Density-matrix bounds for HMgOH as Mg–O–H1 bends, (4e, 4o)

The model geometry is linear, with these bond lengths in Å: Mg–O 1.76; O–H1 0.95; Mg–H2 1.69. From there the angle Mg–O–H1 is set to θ = 90°, 105°, 120°, 135°, 150°, 165° and 180°, the two arms turning rigidly. At each point H is the Coulomb Hamiltonian of 4 electrons in the 4 natural orbitals of a ¹A′ CASSCF/def2-SVP solution, with 9 inner orbitals (8 a′, 1 a″) kept full. This finite model is defined by its integrals in double precision, and its lower bounds say nothing about the continuum.

Orbitals at 165° (Cs labels; outer means beyond the valence shells):
1 (a″): O 2pπ
2 (a′): O 2p
3 (a′): partly outer O p
4 (a″): outer O p

E(θ) is H's lowest singlet eigenvalue, in millihartree (mEh) from −275.525 hartree. The correlation energy will mean its depth below the restricted Hartree–Fock solution of H that is reached from Φ, the closed-shell determinant of these orbitals with most weight in that state. How do the lower bounds hold up along this path, and do MP2 or coupled cluster fall below them?

Energy bounds are rounded outwards (lower ones down, upper ones up), and MP2, CCSD and CCSD(T) energies towards E. The bounds' gaps, and the percentages that follow, come from the printed numbers.

⟨H⟩ is linear in the one- and two-electron density matrices (the moments), so its minimum under conditions that every state obeys is a lower bound, here certified in interval arithmetic. The minimizing moments are called the optimum. With annihilators a, occupations n = a†a and their total N, ⟨B†B⟩ ≥ 0 for any linear combination B of monomials aa (D), a†a† (Q) or a†a (G). For aaa (T1) or a†aa (T2), the three-electron terms cancel in ⟨B†B + BB†⟩ ≥ 0. The moments are spin-invariant, and obey the sum rules ⟨X(N − 4)⟩ = ⟨XS_z⟩ = 0 for X = 1 or a†a.

Full CI gives the trial state Ψ (¹A′), which is numerically exact, so the gaps below are the lower bounds' own slack.
θ | natural occupations | weight of Φ | correlation energy | E ≤
90° | 1.98 1.98 0.02 0.02 | 0.98 | 48.5 | −24.607
105° | 1.98 1.98 0.02 0.02 | 0.98 | 48.6 | −34.962
120° | 1.98 1.98 0.02 0.02 | 0.98 | 48.6 | −41.433
135° | 1.98 1.98 0.02 0.02 | 0.98 | 48.6 | −45.285
150° | 1.98 1.98 0.02 0.02 | 0.98 | 48.4 | −47.358
165° | 1.98 1.98 0.02 0.02 | 0.98 | 48.2 | −48.230
180° | 1.98 1.98 0.02 0.02 | 0.98 | 47.8 | −48.249

Lower bounds, with each gap as a share of the correlation energy:
θ | DQ | DQG | DQG+T1 | DQG+T1+T2
90° | −138.0 (234%) | −25.275 (1.4%) | −25.050 (0.91%) | −24.726 (0.25%)
105° | −148.7 (234%) | −35.627 (1.4%) | −35.408 (0.92%) | −35.084 (0.25%)
120° | −155.4 (235%) | −42.094 (1.4%) | −41.882 (0.92%) | −41.557 (0.26%)
135° | −159.3 (235%) | −45.940 (1.3%) | −45.736 (0.93%) | −45.410 (0.26%)
150° | −161.3 (235%) | −48.006 (1.3%) | −47.809 (0.93%) | −47.483 (0.26%)
165° | −161.8 (236%) | −48.865 (1.3%) | −48.679 (0.93%) | −48.354 (0.26%)
180° | −161.6 (237%) | −48.867 (1.3%) | −48.697 (0.94%) | −48.373 (0.26%)
mean seconds | 0.01 | 0.02 | 0.02 | 0.05

Next is the DQG optimum, uncertified. An eigenvalue is the least value of a condition's mean square over B with coefficients of norm 1 (– if above −10⁻⁵).
θ | DQG gap | largest difference from Ψ's occupations | T1 eigenvalue | T2 eigenvalue | gap closed by T1
90° | 0.668 | 0.0009 | −0.00046 | −0.00080 | 34%
105° | 0.665 | 0.0009 | −0.00043 | −0.00075 | 33%
120° | 0.661 | 0.0009 | −0.00038 | −0.00067 | 32%
135° | 0.655 | 0.0008 | −0.00035 | −0.00061 | 31%
150° | 0.648 | 0.0008 | −0.00033 | −0.00060 | 30%
165° | 0.635 | 0.0008 | −0.00035 | −0.00062 | 29%
180° | 0.618 | 0.0008 | −0.00040 | −0.00070 | 28%

At 90°, where the DQG gap is largest in mEh, Ψ has the leading weights |2200⟩ 0.979, |1111⟩ 0.0089, |2020⟩ 0.0059 (digits are occupations of that point's natural orbitals, in order). The DQG optimum violates T1, for example on orbitals 1 [on O], 2 [O 2pπ], 3 [outer O p] and 4 [partly outer O p]. Take B₁ = a₃↓a₂↑a₁↑ and B₂ = a₄↑a₁↓a₁↑ (braces are anticommutators).
rounded mean of | Ψ | DQG
{B₁†, B₁} = n₁↑n₂↑n₃↓ + (1−n₁↑)(1−n₂↑)(1−n₃↓) = 1 − n₁↑ − n₂↑ − n₃↓ + n₁↑n₂↑ + n₁↑n₃↓ + n₂↑n₃↓ | 0.00288 | 0.00280
{B₂†, B₂} = n₁↑n₁↓n₄↑ + (1−n₁↑)(1−n₁↓)(1−n₄↑) | 0.00026 | −0.00005
{B₁†, B₂} = [n₁↑ + (1−n₁↑)]a†₂↑a†₃↓a₄↑a₁↓ = a†₂↑a†₃↓a₄↑a₁↓ | 0.00086 | 0.00101
The last column's −0.00005 for B₂ is already impossible, and the cross term makes it worse. For B = B₁ − 2B₂, ⟨B†B + BB†⟩ = 0.00280 − 4×0.00005 − 4×0.00101 = −0.00144, against 0.00048 in Ψ. Alone, this 2×2 block gives E ≥ −25.228, closing 7.0% of the gap.

At 165°, Ψ has the leading weights |2200⟩ 0.979, |1111⟩ 0.0088, |2020⟩ 0.0059. The DQG optimum violates T1, for example on orbitals 1 [O 2pπ], 2 [O 2p], 3 [partly outer O p] and 4 [outer O p]. Take B₁ = a₃↓a₂↑a₁↑ and B₂ = a₄↑a₁↓a₁↑.
rounded mean of | Ψ | DQG
{B₁†, B₁} = n₁↑n₂↑n₃↓ + (1−n₁↑)(1−n₂↑)(1−n₃↓) = 1 − n₁↑ − n₂↑ − n₃↓ + n₁↑n₂↑ + n₁↑n₃↓ + n₂↑n₃↓ | 0.00298 | 0.00286
{B₂†, B₂} = n₁↑n₁↓n₄↑ + (1−n₁↑)(1−n₁↓)(1−n₄↑) | 0.00021 | −0.00001
{B₁†, B₂} = [n₁↑ + (1−n₁↑)]a†₂↑a†₃↓a₄↑a₁↓ = a†₂↑a†₃↓a₄↑a₁↓ | −0.00080 | −0.00079
The last column's −0.00001 for B₂ is already impossible, and the cross term makes it worse. For B = B₁ + 3B₂, ⟨B†B + BB†⟩ = 0.00286 − 9×0.00001 − 6×0.00079 = −0.00197, against 0.00007 in Ψ. Alone, this 2×2 block gives E ≥ −48.842, closing 3.6% of the gap.

At 180°, Ψ has the leading weights |2200⟩ 0.980, |1111⟩ 0.0088, |2020⟩ 0.0057. The DQG optimum violates T1, for example on orbitals 1, 2 [O 2pπ] and 3, 4 [outer O p]. Take B₁ = a₃↓a₂↑a₁↑ and B₂ = a₄↑a₁↓a₁↑.
rounded mean of | Ψ | DQG
{B₁†, B₁} = n₁↑n₂↑n₃↓ + (1−n₁↑)(1−n₂↑)(1−n₃↓) = 1 − n₁↑ − n₂↑ − n₃↓ + n₁↑n₂↑ + n₁↑n₃↓ + n₂↑n₃↓ | 0.00303 | 0.00295
{B₂†, B₂} = n₁↑n₁↓n₄↑ + (1−n₁↑)(1−n₁↓)(1−n₄↑) | 0.00021 | 0.00000
{B₁†, B₂} = [n₁↑ + (1−n₁↑)]a†₂↑a†₃↓a₄↑a₁↓ = a†₂↑a†₃↓a₄↑a₁↓ | 0.00079 | 0.00083
In the last column B₂ has a mean square of about zero, which by Cauchy–Schwarz leaves no room for such a cross term. For B = B₁ − 3B₂, ⟨B†B + BB†⟩ = 0.00295 + 9×0.00000 − 6×0.00083 = −0.00203, against 0.00018 in Ψ. Alone, this 2×2 block gives E ≥ −48.847, closing 3.2% of the gap.

MP2, CCSD (iterated from the CISD amplitudes) and CCSD(T) are floating-point values for the same H, on the restricted Hartree–Fock solution that Φ relaxes to.
θ | HOMO–LUMO gap (hartree) | MP2 | CCSD | CCSD(T)
90° | 1.29 | −17.2 | −24.440 | −24.509
105° | 1.30 | −27.6 | −34.796 | −34.863
120° | 1.31 | −34.0 | −41.265 | −41.333
135° | 1.31 | −37.9 | −45.116 | −45.185
150° | 1.32 | −40.1 | −47.189 | −47.259
165° | 1.33 | −41.1 | −48.062 | −48.132
180° | 1.35 | −41.3 | −48.085 | −48.152
All the values shown lie above the upper bounds, and so above E.

One point's lower bound and another's upper bound enclose E(90°) − E(180°), which the trial energies put at 23.642.
conditions | at least | at most | width over that
DQG | −25.275 − (−48.249) = 22.974 | −24.607 − (−48.867) = 24.26 | 5.4%
DQG+T1 | −25.050 − (−48.249) = 23.199 | −24.607 − (−48.697) = 24.09 | 3.8%
DQG+T1+T2 | −24.726 − (−48.249) = 23.523 | −24.607 − (−48.373) = 23.766 | 1.0%
Even the last rung cannot show that 180° is lower than 165°.